A one-dimensional cluster A₂BC with contact forces

The real line holds two bosons A of mass 4, one particle B of mass 9 and a fixed centre C. H = Σpᵢ²/2mᵢ + Σgᵢⱼδ(xᵢ − xⱼ) over six pairs (ħ = 1), where g(AA) = −2, g(AB) = −4, g(AC) = −2 and g(BC) = −3. Is A₂BC stable, and where is the bottom E of its spectrum?

Decimal bounds, including those on the margin of stability, are rounded outwards (lower ones down, upper ones up). Percentages come from the printed bounds.

A pair of reduced mass μ has the cusp exp(−κ|x|), with κ = −μg: κ(AA) = 2 × 2 = 4, κ(AB) = 4 × 36/13 = 144/13, κ(AC) = 2 × 4 = 8 and κ(BC) = 3 × 9 = 27. So A₂ is bound at −½ × 4 × 2 = −4, AB is bound at −½ × 144/13 × 4 = −288/13, AC is bound at −½ × 8 × 2 = −8 and BC is bound at −½ × 27 × 3 = −81/2.

Share each particle's kinetic energy equally among its attractive pairs (three for A, three for B), which then have reduced masses μ(AA) = 6, μ(AB) = 108/13, μ(AC) = 12 and μ(BC) = 27. That gives E ≥ −Σμg²/2 = −8175/26 ≥ −314.4231.

Barta: E is at least the least Hψ/ψ of any positive ψ. The product ψ of the six cusps cancels every δ, and decays in each gap at the rate a = Σκ of the pairs spanning it. With vᵢ = −∂ᵢ ln ψ/mᵢ, the six orderings up to reflection have
ordering | a | v | Hψ/ψ = −Σ½mv² | probability
AABC | 300/13, 496/13, 43 | −75/13, −49/13, −7/13, 0 | −11250/169 − 4802/169 − 441/338 = −32545/338 | 0.1968
AACB | 300/13, 496/13, 639/13 | −75/13, −49/13, 0, 71/13 | −11250/169 − 4802/169 − 45369/338 = −77473/338 | 0.1722
ABAC | 300/13, 651/13, 43 | −75/13, −3, 23/13, 0 | −11250/169 − 81/2 − 1058/169 = −38305/338 | 0.1500
ABCA | 300/13, 651/13, 300/13 | −75/13, −3, 0, 75/13 | −11250/169 − 81/2 − 11250/169 = −58689/338 | 0.2794
ACAB | 300/13, 651/13, 639/13 | −75/13, 0, 3/13, 71/13 | −11250/169 − 18/169 − 45369/338 = −67905/338 | 0.1312
BAAC | 639/13, 651/13, 43 | −71/13, −3/13, 23/13, 0 | −45369/338 − 18/169 − 1058/169 = −47521/338 | 0.0704
The least value, in AACB, proves E ≥ −77473/338 ≥ −229.2101. The probabilities go as 1/Πa, and averaging with their unrounded values gives E ≤ −160.1875.

The v need not be a gradient. Squaring ∂ᵢ + mᵢvᵢ proves E ≥ −max Σ½mv² whenever the separation speeds of two neighbours, before and after their exchange, add up to at least −2g: 4 for AA, 8 for AB, 4 for AC and 6 for BC. The centre C keeps v = 0. The optimum rounds to this, with v reversed and negated in mirror images.
ordering | v | Σ½mv²
AABC | −7.1, −5.1, −1.76, 0 | 166.7792
AACB | −5.52, −3.52, 0, 4.24 | 166.6208
ABAC | −7.1, −3.77, 0.89, 0 | 166.36225
ABCA | −6.26, −3, 0, 4.89 | 166.6994
ACAB | −4.66, 0, 0.48, 5.22 | 166.5098
BAAC | −6.01, −1.34, 0.66, 0 | 167.00285
In ABCA, for instance, AB has 3.26 + 4.74 = 8 with BACA, BC has 3 + 3 = 6 with ACBA and CA has 4.89 − 0.89 = 4 with ABAC. Hence E ≥ −167.00285.

For an upper bound, let the rate in a gap depend freely on the two groups that it separates: a = 23 for A–ABC, 46.5 for B–A₂C, 50.5 for C–A₂B, 39.2 for A₂–BC and 51.7 for AB–AC.
ordering | probability | v | Σ½mv² | contacts Σga
AABC | 0.1752 | −5.75, −4.05, −113/90, 0 | 106.0 | −46 − 156.8 − 151.5 = −354.3
AACB | 0.1903 | −5.75, −4.05, 0, 31/6 | 219.1 | −46 − 78.4 − 139.5 = −263.9
ABAC | 0.1328 | −5.75, −287/90, 0.3, 0 | 112.1 | −92 − 206.8 − 101 = −399.8
ABCA | 0.2917 | −5.75, −287/90, 0, 5.75 | 178.0 | −92 − 155.1 − 46 = −293.1
ACAB | 0.1443 | −5.75, 0, 1.3, 31/6 | 189.6 | −46 − 103.4 − 186 = −335.4
BAAC | 0.0657 | −31/6, −1.3, 0.3, 0 | 123.7 | −186 − 103.4 − 101 = −390.4
The unrounded entries give E ≤ −162.3834, and sums of 3, 8 and 24 such functions, with identical particles told apart and then symmetrized, give −162.9263, −164.1613 and −164.4975 (0.85 s).

Against E ≤ −164.4975, relative gaps are 91% for shared kinetic energy, 39% for Barta and 1.3% for the unrounded v, whose bound is −166.6421 (10 ms). Uncertified, the optimum's multipliers (and the trial state) give probability 0.314 (0.304) to ABCA, 0.226 (0.207) to AACB and 0.134 (0.156) to AABC, the trial state's three likeliest orderings, while ⟨δ⟩ is 12.05 (11.95) for AA, 17.34 (16.98) for AB, 17.43 (17.45) for AC and 33.59 (33.08) for BC.

The same bound on the fragments gives thresholds of at least −92.2127 for A + ABC, at least −59.8033 for C + A₂B, −89/2 for A₂ + BC, −392/13 for AB + AC and at least −27.0400 for B + A₂C. So A₂BC is stable, by at least 72.2848, or about 44% of |E|.